Valence bonds for a Heisenberg magnet on a graph of six sites and nine bonds

Site i has spin sᵢ and spin vector Sᵢ (ħ = 1). Enclose the lowest level E₀ of total spin 0, for
  (a) H = S₁·S₂ + S₁·S₃ + S₂·S₃ + S₂·S₄ + S₂·S₅ + S₂·S₆ + S₃·S₄ + S₃·S₅ + S₃·S₆, with all spins 1/2
  (b) H = 2S₁·S₂ + 2S₁·S₃ + S₂·S₃ + 2S₂·S₄ + 2S₂·S₅ + 2S₂·S₆ + 2S₃·S₄ + 2S₃·S₅ + 2S₃·S₆, with all spins 1/2
  (c) H = S₁·S₂ + S₁·S₃ + 2S₂·S₃ + S₂·S₄ + S₂·S₅ + 2S₂·S₆ + S₃·S₄ + S₃·S₅ + 2S₃·S₆, with all spins 1/2
  (d) H = S₁·S₂ + S₁·S₃ + 4S₂·S₃ + S₂·S₄ + S₂·S₅ + S₂·S₆ + S₃·S₄ + S₃·S₅ + S₃·S₆, with all spins 1/2

(a) Let (i j) be the singlet ↑ᵢ↓ⱼ − ↓ᵢ↑ⱼ. A basis is a = (1 2)(3 4)(5 6), b = (1 6)(2 3)(4 5), c = (1 2)(3 6)(4 5), d = (1 4)(2 3)(5 6), e = (1 6)(2 5)(3 4). The operator Tᵢⱼ = ½ − 2Sᵢ·Sⱼ is 1 minus the swap, and crossed bonds reduce by (1 3)(2 4) = (1 2)(3 4) + (1 4)(2 3). It turns a, b, c, d, e into
  T₁₂: 2a, −c, 2c, −a, −a
  T₁₃: a + d, b + c, b + c, a + d, −a − b − c − d
  T₂₃: −d, 2b, −b, 2d, −b
  T₂₄: a + d, b + e, −a − b − d − e, a + d, b + e
  T₂₅: −e, −e, a + b + c + d + e, a + b + c + d + e, 2e
  T₂₆: a + e, b + c, b + c, −a − b − c − e, a + e
  T₃₄: 2a, −e, −a, −a, 2e
  T₃₅: a + c, b + e, a + c, −a − b − c − e, b + e
  T₃₆: −c, −c, 2c, a + b + c + d + e, a + b + c + d + e
Here H = 9/4 + K/2 with K = −T₁₂ − T₁₃ − T₂₃ − T₂₄ − T₂₅ − T₂₆ − T₃₄ − T₃₅ − T₃₆, and
  Ka = −8a − d
  Kb = −6b
  Kc = −b − 8c
  Kd = −6d
  Ke = −b − 8e

The characteristic polynomial is x⁵ + 36x⁴ + 516x³ + 3680x² + 13056x + 18432 = (x + 6)²(x + 8)³. The lowest root is −8. Hence E₀ = −7/4 = −1.75. The best single pairing, (1 4)(2 6)(3 5), has −3/2, so resonance supplies about 14% of E₀. An eigenvector is b + 2c.

(b) Here H = 17/4 + K/2 with K = −2T₁₂ − 2T₁₃ − T₂₃ − 2T₂₄ − 2T₂₅ − 2T₂₆ − 2T₃₄ − 2T₃₅ − 2T₃₆, and
  Ka = −16a − 3d
  Kb = −10b
  Kc = −3b − 16c
  Kd = −10d
  Ke = −3b − 16e

The characteristic polynomial is x⁵ + 68x⁴ + 1828x³ + 24256x² + 158720x + 409600 = (x + 10)²(x + 16)³. The lowest root is −16. Hence E₀ = −15/4 = −3.75. The best single pairing, (1 4)(2 6)(3 5), has −3, so resonance supplies about 20% of E₀. An eigenvector is b + 2c.

(c) Here H = 3 + K/2 with K = −T₁₂ − T₁₃ − 2T₂₃ − T₂₄ − T₂₅ − 2T₂₆ − T₃₄ − T₃₅ − 2T₃₆, and
  Ka = −9a + c − e
  Kb = −9b
  Kc = −b − 11c
  Kd = −9d
  Ke = −2a − b − c − d − 10e

The characteristic polynomial is x⁵ + 48x⁴ + 918x³ + 8744x² + 41481x + 78408 = (x + 8)(x + 9)²(x + 11)². The lowest root is −11. Hence E₀ = −5/2 = −2.5. The best single pairing, (1 4)(2 5)(3 6), has −9/4, so resonance supplies about 10% of E₀. An eigenvector is b + 2c.

(d) Here H = 3 + K/2 with K = −T₁₂ − T₁₃ − 4T₂₃ − T₂₄ − T₂₅ − T₂₆ − T₃₄ − T₃₅ − T₃₆, and
  Ka = −8a + 2d
  Kb = −12b
  Kc = 2b − 8c
  Kd = −12d
  Ke = 2b − 8e

The characteristic polynomial is x⁵ + 48x⁴ + 912x³ + 8576x² + 39936x + 73728 = (x + 8)³(x + 12)². The lowest root is −12. Hence E₀ = −3. The best single pairing, (1 4)(2 3)(5 6), has −3, and is exact.